Weighted clusters for the mixed-spin (1/2, 1) Heisenberg model on a 3/8-depleted simple cubic lattice, J = (1, 1, 0.8)

Spins 1/2 (A and C sites) and 1 (B sites) sit on an infinite simple cubic lattice with 3/8 of its sites removed. Its 3D cell has five sites (A1, A2, B1, B2, C), and A2(1,0,0) is A2 shifted by (1,0,0) cells. Each cell's eight bonds form three symmetry classes:
class 1, J₁ = 1: A1–A2, A1–A2(1,0,0), A1–A2(0,1,0), A1–A2(1,1,0) (making sheets)
class 2, J₂ = 1: A1–B1, A2–B2(0,0,1) (making dimers)
class 3, J₃ = 0.8: B1–C, B2–C (making three-site paths)
H = Σ J Sᵢ·Sⱼ counts each bond once, with ħ = 1. Bound the ground-state energy per site, e.

Bounds are rounded outwards (lower ones down, upper ones up), and a tiny safety margin can shift even round values. Gaps and percentages come from the printed numbers.

Let c₁, c₂, c₃ be the means of ⟨S·S⟩ over each class. Then e = 0.8 c₁ + 0.4 c₂ + 0.32 c₃. Adding angular momenta shows 2c₃ ≥ −3/2 on a two-arm star (C, B1, B2) and 2c₁ + c₂ ≥ −3/2 on a three-arm star (A1, A2, A2(1,0,0), B1). Multiplying by 0.16 and 0.4 and summing gives e ≥ −0.8400.

Any state bounds e from above. These repeat a unit along the given cell vectors, perhaps with commuting or disjoint gates on top, so that interval arithmetic can evaluate them on the infinite lattice.
optimized unit | repeated by | e ≤
ten unentangled spins | (1,1,2) (1,0,0) (0,1,0) | −0.56 + 10⁻⁶
ten spins with 16 commuting gates exp(−iθSᶻSᶻ), one a bond, in local axes | (1,1,2) (1,0,0) (0,1,0) | −0.7145
one 10-site cluster | (1,1,2) (1,0,0) (0,1,0) | −0.7025
two 10-site clusters joined by two 4-site gates | (1,1,2) (1,1,0) (1,−1,0) | −0.7198

For Anderson's cluster bound, spread one cell's total couplings, 4 for c₁, 2 for c₂ and 1.6 for c₃, over the matching terms in a cluster, to make an operator W. Averaged over its symmetry copies, ⟨W⟩ = 5e in the ground state, so e ≥ λ/5 for its lowest eigenvalue λ. The weights can be tuned, and other terms added with weights that cancel over equivalent places, since neither changes that average. These are five of 22 clusters tried with tuned weights, each the best trade-off of bound and simplicity in its size range, except IV, picked as a weaker contrast:
I, A1 with its five neighbours and one further site: A1, B1, C, A2, A2(1,0,0), A2(0,1,0), A2(1,1,0)
II, A1 with its five neighbours and three further sites: A1, B1, C, B2, A2(0,0,−1), A2, A2(1,0,0), A2(0,1,0), A2(1,1,0)
III, A1 with its five neighbours and six further sites: A1, B1, C, B2, A2, A2(1,0,0), A2(0,1,0), A2(1,1,0), A1(1,1,0), A1(1,−1,0), A1(−1,1,0), A1(−1,−1,0)
IV, a class-1 bond with its eight neighbours and two further sites: A1, A2, B1, B2(0,0,1), A1(−1,−1,0), A2(1,1,0), C, C(0,0,1), A1(−1,0,0), A1(0,−1,0), A2(1,0,0), A2(0,1,0)
V, C with its two neighbours and ten further sites: C, B1, B2, A1, A2(0,0,−1), A2, A1(0,0,−1), A2(1,0,0), A2(0,1,0), A1(−1,0,−1), A1(0,−1,−1), A2(1,1,0), A1(−1,−1,−1)

The table has certified lower bounds on e, with the number of free weights in brackets. The gap is from a row's best bound to the best trial state's energy, relative to that energy's magnitude, 0.7198.
cluster | sites | bonds by class | equal weights | tuned weights | added pair terms | added four-site terms | gap | seconds
I | 7 | 4+1+1 | −0.8401 | none free | none free | none free | 17% | <0.1
II | 9 | 4+2+2 | −0.8199 | −0.7770 (2) | −0.7748 (4) | −0.7747 (10) | 7.6% | 0.3
III | 12 | 8+1+2 | −0.9440 | −0.7784 (2) | −0.7737 (3) | none free | 7.5% | 1
IV | 12 | 9+2+2 | −0.9010 | −0.8339 (3) | −0.8296 (10) | −0.8295 (100) | 15% | 4
V | 13 | 8+2+2 | −0.7739 | none free | none free | not run | 7.5% | 0.3
On III, tuned weights close 74% of the gap from −0.9440, added pair terms 2.1% and added four-site terms none. The 9 sites of II beat the 12 of IV by 0.0548.

Number the sites of II from 1 to 9. Each row's terms share its weight evenly.
for | terms | equal weight | mean in a ground state of that W | tuned weight
c₁ | 1–6, 1–7, 1–8, 1–9 | 4 | −0.336 | 4
c₂ | 1–2 | 1 | −0.629 | 1.9
c₂ | 4–5 | 1 | −0.989 | 0.1
c₃ | 2–3 | 0.8 | −0.686 | 0.9
c₃ | 3–4 | 0.8 | −0.735 | 0.7
Equal weights let c₂ be −0.989 on 4–5 but −0.629 on the equivalent 1–2. Tuning gives these two terms the weights 0.10 and 1.9, and both means become −0.801 in a mixture of the tuned W's lowest states. For total Sᶻ = 1/2, 3/2, 5/2, 7/2, 9/2, W's lowest levels are −3.8853, −3.8853, −3.8853, −3.7658, −1.9065, and no other sector goes below the least of them. With these rounded weights, interval Cholesky factorization proves W ≥ −3.8853, so e ≥ −0.7771. The table's −0.7770 comes from a separate certificate, with the weights tuned to seven decimals.

That optimum still tells apart operators that the lattice makes equivalent. Added terms equalize the set below, the best of up to four tried, using one of the two further free weights.
added terms | mean beforehand | weight
S·S on 1–4 | −0.349 | 0.12
S·S on 2–5 | −0.489 | −0.12
The five earlier weights are now 4, 1.91, 0.09, 0.88, 0.72. With this rounding, W ≥ −3.8749, so e ≥ −0.7750, a gain of 0.0021. The table's −0.7748 comes from a separate certificate, with all four free weights tuned to seven decimals.

The best lower bound is the table's entry for III with added pair terms, whose certificate isn't printed. So −0.7737 ≤ e ≤ −0.7198, which is 0.1598 to 0.2137 below the unentangled state's −0.56. Quantum Monte Carlo on 1280 sites at temperature 1/20 gives an uncertified −0.7361 ± 0.0001, 70% of the way from the lower bound to the upper.
uncertified mean | optimum of cluster III | best trial state | difference × coefficient in e
c₁ | −0.2767 | −0.2262 | 0.0404
c₂ | −0.7954 | −0.7639 | 0.0126
c₃ | −0.7318 | −0.7291 | 0.0009
The last column adds up to 0.0539, which is cluster III's gap.

Retuning cluster II, without added terms, at other values of J₂ gives these bounds, beside its uncertified means:
J₂ | e ≥ | c₁ | c₂ | c₃
0.25 | −0.5772 | −0.36 | −0.47 | −0.75
0.5 | −0.6323 | −0.34 | −0.62 | −0.74
0.75 | −0.7002 | −0.31 | −0.73 | −0.74
1.25 | −0.8598 | −0.25 | −0.85 | −0.72
1.5 | −0.9468 | −0.23 | −0.89 | −0.71
2 | −1.1286 | −0.20 | −0.93 | −0.70
Used as a trial state at another J₂, the original ground state has energy e + (0.4 c₂)(J₂ − 1), which can't be below that row's bound. Since e ≤ −0.7198, J₂ = 0.25 gives c₂ ≤ (−0.5772 + 0.7198)/(−0.3) ≤ −0.475.